Order of two Bloch levels at M in a simple cubic lattice with space group P4̄3m

A particle in the infinite continuum has H = −∇² + V, with

V = −1.5 C₁ − 1.5 C₂
C₁ = sin x sin y sin z
C₂ = sin 2x sin y sin z + cyclic

Lengths are in units of a/2π and energies of (2πħ/a)²/2m, for a cube of side a. Reciprocal vectors G = (h, j, l) have integer entries, and |G|² = h² + j² + l².

At Bloch vector k = (1/2, 1/2, 0), sector A is odd under (x, y, z) → (−y, −x, z) and (−x, −y, z). Sector B is even under (−y, −x, z) and (−x, y, −z). Bound their lowest levels, E_A and E_B, and Δ = E_B − E_A. “+ cyclic” adds the two images, under x → y → z → x, of all the terms before it in its sum.

Bounds are rounded outwards (lower ones down, upper ones up), and each term in a sum's upper bound is rounded up. Percentages, and bounds on Δ for this V, come from the printed numbers.

Term by term V ≥ −(1.5×1 + 1.5×3) = −6, and subdividing the cell proves V ≥ v = −3.96.

Sector A has symmetrized waves of kinetic energy 0.5, 1.5, 1.5, …, of which ten are needed.

function | kinetic energy t | mean square
f₁ = sin(x/2 + y/2) | 0.5 | 1/2
f₂ = sin(x/2 + y/2) sin z | 1.5 | 1/4
f₃ = sin(3x/2 + y/2) sin z + sin(x/2 + 3y/2) sin z | 3.5 | 1/2
f₄ = sin(3x/2 − y/2) sin z − sin(x/2 − 3y/2) sin z | 3.5 | 1/2
f₅ = sin(x/2 + y/2) sin 2z | 4.5 | 1/4
f₆ = sin(3x/2 + 3y/2) sin z | 5.5 | 1/4
f₇ = sin(3x/2 − y/2) sin 2z − sin(x/2 − 3y/2) sin 2z | 6.5 | 1/2
f₈ = sin(5x/2 − y/2) sin z − sin(x/2 − 5y/2) sin z | 7.5 | 1/2
f₉ = sin(3x/2 + 3y/2) sin 2z | 8.5 | 1/4
f₁₀ = sin(5x/2 + 3y/2) sin z + sin(3x/2 + 5y/2) sin z | 9.5 | 1/2

C₁f₁ = (1/4) f₂ + (1/4) f₄ − (1/4) f₆
C₂f₁ = (1/4) f₃ + (1/4) f₅ + (1/4) f₇ + (1/4) f₈ − (1/4) f₉ − (1/4) f₁₀
Vf₁ = −0.375 f₂ − 0.375 f₃ − 0.375 f₄ − 0.375 f₅ + 0.375 f₆ − 0.375 f₇ − 0.375 f₈ + 0.375 f₉ + 0.375 f₁₀

So f₁ has energy θ = 0.5, and squared couplings (after normalization) w₂ = 0.375²/2 = 0.0703125, w₃ = 0.375² = 0.140625, w₄ = 0.375² = 0.140625, w₅ = 0.375²/2 = 0.0703125, w₆ = 0.375²/2 = 0.0703125, w₇ = 0.375² = 0.140625, w₈ = 0.375² = 0.140625, w₉ = 0.375²/2 = 0.0703125 and w₁₀ = 0.375² = 0.140625. W = V − v is nonnegative with mean 3.96 in f₁, so Cauchy–Schwarz gives W ≥ |Wf₁⟩⟨Wf₁|/⟨f₁, Wf₁⟩ (Aronszajn). This rank-one term lifts the lowest level of −∇² + v from −3.46 to at least E, for any E between that and the next level, −2.46, at which Σ w/(t + v − E) ≤ 3.96²/(E + 3.46) − 3.96. At E = −2.47 the left side is 0.0703125/0.01 + 0.28125/2.01 + 0.0703125/3.01 + 0.0703125/4.01 + 0.140625/5.01 + 0.140625/6.01 + 0.0703125/7.01 + 0.140625/8.01 ≤ 7.032 + 0.140 + 0.024 + 0.018 + 0.029 + 0.024 + 0.011 + 0.018 = 7.296 and the right is at least 11.88, so E_A ≥ −2.47. V averages 0 in f₂, so f₁ + u f₂ has energy (0.5 − 0.375 u + 0.75 u²)/(1 + 0.5 u²), and u = 0.35 gives E_A ≤ 0.44.

Sector B starts at t = 0.5, 1.5, 1.5, …, of which nine are needed.

function | t | mean square
g₁ = cos(x/2) cos(y/2) | 0.5 | 1/4
g₂ = sin(x/2) sin(y/2) sin z | 1.5 | 1/8
g₃ = sin(3x/2) sin(y/2) sin z + sin(x/2) sin(3y/2) sin z | 3.5 | 1/4
g₄ = sin(x/2) sin(y/2) sin 2z | 4.5 | 1/8
g₅ = sin(3x/2) sin(3y/2) sin z | 5.5 | 1/8
g₆ = sin(3x/2) sin(y/2) sin 2z + sin(x/2) sin(3y/2) sin 2z | 6.5 | 1/4
g₇ = sin(5x/2) sin(y/2) sin z + sin(x/2) sin(5y/2) sin z | 7.5 | 1/4
g₈ = sin(3x/2) sin(3y/2) sin 2z | 8.5 | 1/8
g₉ = sin(5x/2) sin(3y/2) sin z + sin(3x/2) sin(5y/2) sin z | 9.5 | 1/4

C₁g₁ = (1/4) g₂ + (1/4) g₃ + (1/4) g₅
C₂g₁ = (1/4) g₃ + (1/4) g₄ + (1/2) g₅ + (1/4) g₆ + (1/4) g₇ + (1/4) g₈ + (1/4) g₉
Vg₁ = −0.375 g₂ − 0.75 g₃ − 0.375 g₄ − 1.125 g₅ − 0.375 g₆ − 0.375 g₇ − 0.375 g₈ − 0.375 g₉

Here θ = 0.5, and w₂ = 0.375²/2 = 0.0703125, w₃ = 0.75² = 0.5625, w₄ = 0.375²/2 = 0.0703125, w₅ = 1.125²/2 = 0.6328125, w₆ = 0.375² = 0.140625, w₇ = 0.375² = 0.140625, w₈ = 0.375²/2 = 0.0703125 and w₉ = 0.375² = 0.140625. Now W has mean 3.96, and E = −2.47 lies between −3.46 and −2.46. The sum is 0.0703125/0.01 + 0.5625/2.01 + 0.0703125/3.01 + 0.6328125/4.01 + 0.140625/5.01 + 0.140625/6.01 + 0.0703125/7.01 + 0.140625/8.01 ≤ 7.032 + 0.280 + 0.024 + 0.158 + 0.029 + 0.024 + 0.011 + 0.018 = 7.576, against 3.96²/0.99 − 3.96 ≥ 11.88, so E_B ≥ −2.47. V averages 0 in g₃, so g₁ + u g₃ has energy (0.5 − 1.5 u + 3.5 u²)/(1 + u²), and u = 0.24 gives E_B ≤ 0.33.

So far −2.91 ≤ Δ ≤ 2.8, which leaves the order open. Now let P project on a sector's n functions of least kinetic energy, listed above or not. Ritz's upper bound ignores the rest. Schur's lower bound keeps the couplings to them, but lowers V to −3.96 among them. Aronszajn's lowers W = V + 3.96 ≥ 0 to WP(PWP)⁻¹PW, and also bounds the second level, which Temple's inequality needs.

sector | n | Ritz (upper) | Schur | Aronszajn | Temple | (upper − best lower)/splitting | time
A | 1 | 0.50 | −2.49 | −2.47 | no bound | 2114% | 6 ms
A | 3 | 0.44 | −1.57 | −1.49 | no bound | 1374% | 7 ms
A | 9 | 0.31 | −0.18 | −0.10 | −6.11 | 292% | 5 ms
A | 20 | 0.23 | 0.08 | 0.09 | −0.56 | 99.6% | 9 ms
A | 49 | 0.1484 | 0.1417 | 0.1421 | 0.0639 | 4.5% | 19 ms
A | 117 | 0.14354 | 0.14327 | 0.14328 | 0.13746 | 0.19% | 57 ms
A | 264 | 0.1433142 | 0.1433130 | 0.1433130 | 0.1432682 | 0.00085% | 0.3 s
B | 1 | 0.50 | −2.49 | −2.47 | no bound | 2114% | 4 ms
B | 3 | 0.44 | −1.47 | −1.47 | no bound | 1359% | 4 ms
B | 9 | 0.24 | −0.30 | −0.22 | −1.25 | 327% | 5 ms
B | 23 | 0.019 | −0.004 | −0.003 | −0.143 | 16% | 10 ms
B | 55 | 0.00364 | 0.00265 | 0.00268 | −0.01115 | 0.68% | 16 ms
B | 124 | 0.0028082 | 0.0028027 | 0.0028028 | 0.0026523 | 0.0038% | 42 ms
B | 276 | 0.00280320 | 0.00280319 | 0.00280319 | 0.00280300 | 7.1×10⁻⁶% | 0.2 s

Hence −0.14051101 ≤ Δ ≤ −0.14050980, and B is lower. Among all the levels at this k (uncertified), E_A is shared by bands 2 and 3 and E_B is band 1.

First-order perturbation theory gives Δ = 0, missing the splitting. Second order gives 0.5 − 0.0703125/1 − 0.28125/3 − 0.0703125/4 − 0.0703125/5 − 0.140625/6 − 0.140625/7 − 0.0703125/8 − 0.140625/9 ≈ 0.236 for A, which is provably too high, by about 66% of |Δ|. For B it gives 0.5 − 0.0703125/1 − 0.5625/3 − 0.0703125/4 − 0.6328125/5 − 0.140625/6 − 0.140625/7 − 0.0703125/8 − 0.140625/9 ≈ 0.030, which is provably too high, by about 19% of |Δ|.

By Hellmann–Feynman, ⟨C⟩ is a level's slope in that term's amplitude. Every term has mean 0 in f₁ and g₁. The means in the converged states are uncertified, and the last column is proved.

term | mean in state A | in state B | Δ without the term
C₁ | 0.26 | 0.27 | [−0.0533, −0.0532]
C₂ | 0.32 | 0.41 | [−0.000001, 0.000001]